Two strictly correlated electrons in a double dot

In continuous three-dimensional space, the density ρ is a sum of normalized Gaussians ∝ exp(−a|r − R|²) with centres R on the z axis: weight 1.1 with a = 1 at z = 0 and weight 0.9 with a = 2 at z = 4. At distance d the two electrons repel with 1/d. V is the least mean repulsion of any plan, a joint distribution of their positions with density ρ.

Bounds on V are rounded outwards (lower ones down, upper ones up). Percentages come from the printed numbers.

Let s be the distance from the z axis. Each electron has ⟨z⟩ = 1.8, a variance of 4.348 in z, and ⟨s²⟩ = 0.7750. The mean d² is at most 4(4.348 + 0.7750), which would need a fixed centre of mass. As 1/d is falling and convex in d², V ≥ 0.2209, which misses by 5.8% of V (in percentages, the best upper bound below stands for V). Independent electrons would repel by 0.594 (uncertified).

Putting them on opposite sides of the axis keeps ρ and maximizes d² = (z − z′)² + (s + s′)², which leaves a transport problem in the half-plane of (z, s). On a mesh, a plan that pairs cells gives an upper bound. A bilinear Kantorovich potential with u(r) + u(r′) ≤ 1/d everywhere gives V ≥ ∫ρu. Both allow for the curvature of 1/d, at most 2/d³, inside the cells, and for the density beyond the mesh.
cells | V ≥ | V ≤ | gap/V | time
18×6 | 0.2141 | 0.2366 | 9.6% | 0.1 s
30×10 | 0.2313 | 0.2353 | 1.7% | 0.2 s
48×16 | 0.23354 | 0.23479 | 0.53% | 2 s
72×24 | 0.23414 | 0.23464 | 0.21% | 14 s
108×36 | 0.234345 | 0.234557 | 0.090% | 170 s

Moving the dots, with their shapes fixed (72×24 cells):
centres | V ≥ | V ≤
0, 1 | 0.4617 | 0.4634
0, 2 | 0.3662 | 0.3674
0, 6 | 0.1713 | 0.1717

The rest is uncertified, from the finest mesh. For an electron at a given z, the table has the density per unit length, the mean number to its left, its partner's mean position and distance, u on and off the axis, and half the Hartree potential on the axis, which an independent partner would give. Only the potentials' slopes are comparable.
z | per length | number to the left | partner's z | distance | u, s = 0 | u, s = 0.8 | ½v_H
−1 | 0.23 | 0.09 | 3.1 | 4.4 | 0.121 | 0.116 | 0.55
−0.5 | 0.48 | 0.26 | 3.5 | 4.4 | 0.145 | 0.140 | 0.67
0 | 0.62 | 0.55 | 3.8 | 4.3 | 0.171 | 0.164 | 0.73
0.5 | 0.48 | 0.84 | 3.9 | 4.1 | 0.198 | 0.189 | 0.70
1 | 0.23 | 1.01 | 2.7 | 3.9 | 0.225 | 0.214 | 0.61
1.5 | 0.07 | 1.08 | −1.0 | 3.5 | 0.217 | 0.193 | 0.53
2 | 0.01 | 1.10 | −1.0 | 3.8 | 0.180 | 0.163 | 0.50
2.5 | 0.01 | 1.10 | −1.2 | 4.2 | 0.149 | 0.136 | 0.52
3 | 0.10 | 1.12 | −1.0 | 4.4 | 0.124 | 0.113 | 0.61
3.5 | 0.44 | 1.24 | −0.6 | 4.5 | 0.101 | 0.091 | 0.77
4 | 0.72 | 1.55 | −0.1 | 4.4 | 0.077 | 0.068 | 0.86
4.5 | 0.44 | 1.86 | 0.4 | 4.3 | 0.051 | 0.043 | 0.74

The plan has a correlation coefficient of −0.78 along the axis and −0.91 across it. Its mean d² is 18.476, against the limit of 20.5, and d has mean 4.2883 and spread 0.29. With 1.10 electrons below z = 2, both lie on one side of it with probability 0.10; the least possible is 0.10, and independence gives 0.51.